Beyond T2 with three-electron density matrices: FCO⁺, (8e, 8o)

The model geometry is linear, with these bond lengths in Å: C–O 1.12; C–F 1.19. H is the Coulomb Hamiltonian of 8 electrons in the 8 natural orbitals of a ¹A₁ CASSCF/cc-pVDZ solution, with 7 inner orbitals (5 a₁, 1 b₁, 1 b₂) kept full. This finite model is defined by its integrals in double precision, and its lower bounds say nothing about the continuum.

Orbitals (C2v labels; main atomic weights):
1 (a₁): σ(C–F); F 2p 67%, C 2s 17%
2 (a₁): σ(C–O); O 2p 65%, C 2p 18%
3 (b₁), 4 (b₂): π(C–O); O 2p 69%, C 2p 28%
5 (b₁), 6 (b₂): π*(C–O); C 2p 59%, O 2p 27%
7 (a₁): σ*(C–O, C–F); C 2s 57%, O 2p 16%
8 (a₁): σ*(C–O, C–F); C 2p 43%, F 2p 14%, non-valence 20%

The determinant Φ with occupations |22220000⟩ lies at −211.7904 hartree. E is H's lowest singlet eigenvalue, in millihartree (mEh) from there, and −E will be called the correlation energy. How much of the gap that the two-electron conditions leave do the four three-electron conditions close, and which of them matter?

Energy bounds are rounded outwards (lower ones down, upper ones up). The gaps and percentages that follow come from the printed numbers, except the last sentence's shares, which are rounded to add up to 100%.

⟨H⟩ is linear in the one- and two-electron density matrices (the moments), so its minimum under conditions that every state obeys is a lower bound, here certified in interval arithmetic. The minimizing moments are called the optimum. With annihilators a, occupations n = a†a and their total N, ⟨B†B⟩ ≥ 0 for any linear combination B of monomials aa (D), a†a† (Q) or a†a (G). For aaa (T1) or a†aa (T2), the three-electron terms cancel in ⟨B†B + BB†⟩ ≥ 0. The moments are spin-invariant, and obey the sum rules ⟨X(N − 8)⟩ = ⟨XS_z⟩ = 0 for X = 1 or a†a.

Full CI (492 ¹A₁ functions) gives a state Ψ with the leading weights |22220000⟩ 0.933, |22111100⟩ 0.015, |22022000⟩ 0.011, |22200200⟩ 0.011, |21121010⟩ 0.0064, |21210110⟩ 0.0064. Ψ proves E ≤ −161.9616 and is numerically exact, so a lower bound's gap to that is its own slack. With two-electron moments alone:
conditions | E ≥ | gap | gap over −E | seconds
DQG | −172.66 | 10.6984 | 6.6% | 0.3
DQG+T1 | −166.86 | 4.8984 | 3.0% | 0.7
DQG+T1+T2 | −162.773 | 0.8114 | 0.50% | 4.1

T1 and T2 each ask only that a sum of two squares be positive. With three-electron moments as further unknowns, each square can be held positive alone: ⟨B†B⟩ ≥ 0 for B of type aaa (D3) and a†a†a† (Q3), which add up to T1, and a†aa (E3) and a†a†a (F3), which add up to T2. The sum rules, now also with X = a†a†aa, tie the 56 electron triples to the 28 pairs. The unknowns grow from 352 to 4,488, and the new conditions are matrices of these sizes, by spatial symmetry.
operators | a₁ | a₂ | b₁ | b₂
D3, Q3, spin 1/2 | 52 | 32 | 42 | 42
D3, Q3, spin 3/2 | 12 | 16 | 14 | 14
E3, F3, spin 1/2 | 160 | 96 | 128 | 128
E3, F3, spin 3/2 | 64 | 48 | 56 | 56

Each line below adds some of them to DQG+T1+T2. An eigenvalue is the least value of a condition's mean square over B with coefficients of norm 1, and the last column has those below −10⁻⁵ of the conditions left out, at the optimum found. That optimum is uncertified. Its three-electron moments do not enter ⟨H⟩ and need not be unique, so one violated inequality can sometimes be mended at no cost, even where the whole condition cannot.
added | E ≥ | gap over −E | share of the DQG+T1+T2 gap closed | seconds | eigenvalues
D3 and Q3 | −162.773 | 0.50% | 0% | 80 | E3 −0.0067, F3 −0.0069
E3 | −162.0761 | 0.071% | 86% | 75 | Q3 −0.00049, F3 −0.00071
F3 | −162.0939 | 0.082% | 84% | 71 | D3 −0.00043, Q3 −0.00002, E3 −0.00077
E3 and F3 | −162.0014 | 0.025% | 95% | 83 | –
all four | −162.0007 | 0.024% | 95% | 91 | –

With D3 and Q3, the optimum violates F3, for example on orbitals 1 [σ(C–F)] and 3 [π(C–O)]. For B = a†₁↑a†₃↑a₃↓, B†B = (1−n₁↑)(1−n₃↑)n₃↓ = n₃↓ − n₁↑n₃↓ − n₃↑n₃↓ + n₁↑n₃↑n₃↓ has the mean 0.00010 in Ψ, but −0.00007 in that optimum. T2 lets this pass, because the optimum's ⟨BB†⟩ is about 0.012, which makes up for it. Imposing this inequality alone gains next to nothing.

With E3, the optimum violates F3, for example on orbitals 1 [σ(C–F)], 2 [σ(C–O)] and 7, 8 [σ*(C–O, C–F)]. Take B₁ = a†₇↑a†₈↑a₂↓ and B₂ = a†₁↑a†₂↑a₂↓.
rounded mean of | Ψ | optimum
B₁†B₁ = n₂↓(1−n₇↑)(1−n₈↑) = n₂↓ − n₂↓n₇↑ − n₂↓n₈↑ + n₂↓n₇↑n₈↑ | 0.97297 | 0.97291
B₂†B₂ = (1−n₁↑)(1−n₂↑)n₂↓ | 0.00010 | 0.00001
B₁†B₂ = n₂↓a†₁↑a†₂↑a₈↑a₇↑ | 0.00653 | 0.00656
In the last column the cross term's size exceeds the Cauchy–Schwarz limit √(0.97291×0.00001) = 0.00312. For B = B₁ − 94B₂, ⟨B†B⟩ = 0.97291 + 8836×0.00001 − 188×0.00656 = −0.17201, against 0.62893 in Ψ. T2 lets this pass, because the optimum's ⟨BB†⟩ is about 70, which makes up for it. Imposing this 2×2 block alone gives E ≥ −162.0759, closing 0.2% of the gap of that rung.

The optima can be compared with Ψ. In this selection, n with no arrow counts both spins, and S is an orbital's spin.
rounded mean of | Ψ | all four | DQG+T1+T2 | DQG
n₁ | 1.984 | 1.984 | 1.984 | 1.982
n₂ | 1.976 | 1.976 | 1.976 | 1.973
n₃, n₄ | 1.950 | 1.950 | 1.949 | 1.945
n₅, n₆ | 0.050 | 0.050 | 0.051 | 0.056
n₇ | 0.027 | 0.027 | 0.028 | 0.031
n₈ | 0.012 | 0.012 | 0.012 | 0.013
a†₅↑a†₅↓a₃↓a₃↑ | −0.107 | −0.107 | −0.108 | −0.109
a†₈↑a†₈↓a₁↓a₁↑ | −0.049 | −0.049 | −0.049 | −0.054
a†₇↑a†₇↓a₂↓a₂↑ | −0.046 | −0.046 | −0.046 | −0.038
S₃·S₅ | −0.015 | −0.015 | −0.014 | −0.015
S₂·S₇ | −0.008 | −0.008 | −0.008 | −0.008

So −162.0007 ≤ E ≤ −161.9616. The three-electron conditions divide the gap by about 0.8114/0.0391 = 21, for 22 times the run time. What is left is the sum of the certificate's squares in Ψ. In the one found, before rounding, E3 holds 57%, F3 holds 39% and Q3 holds 4%.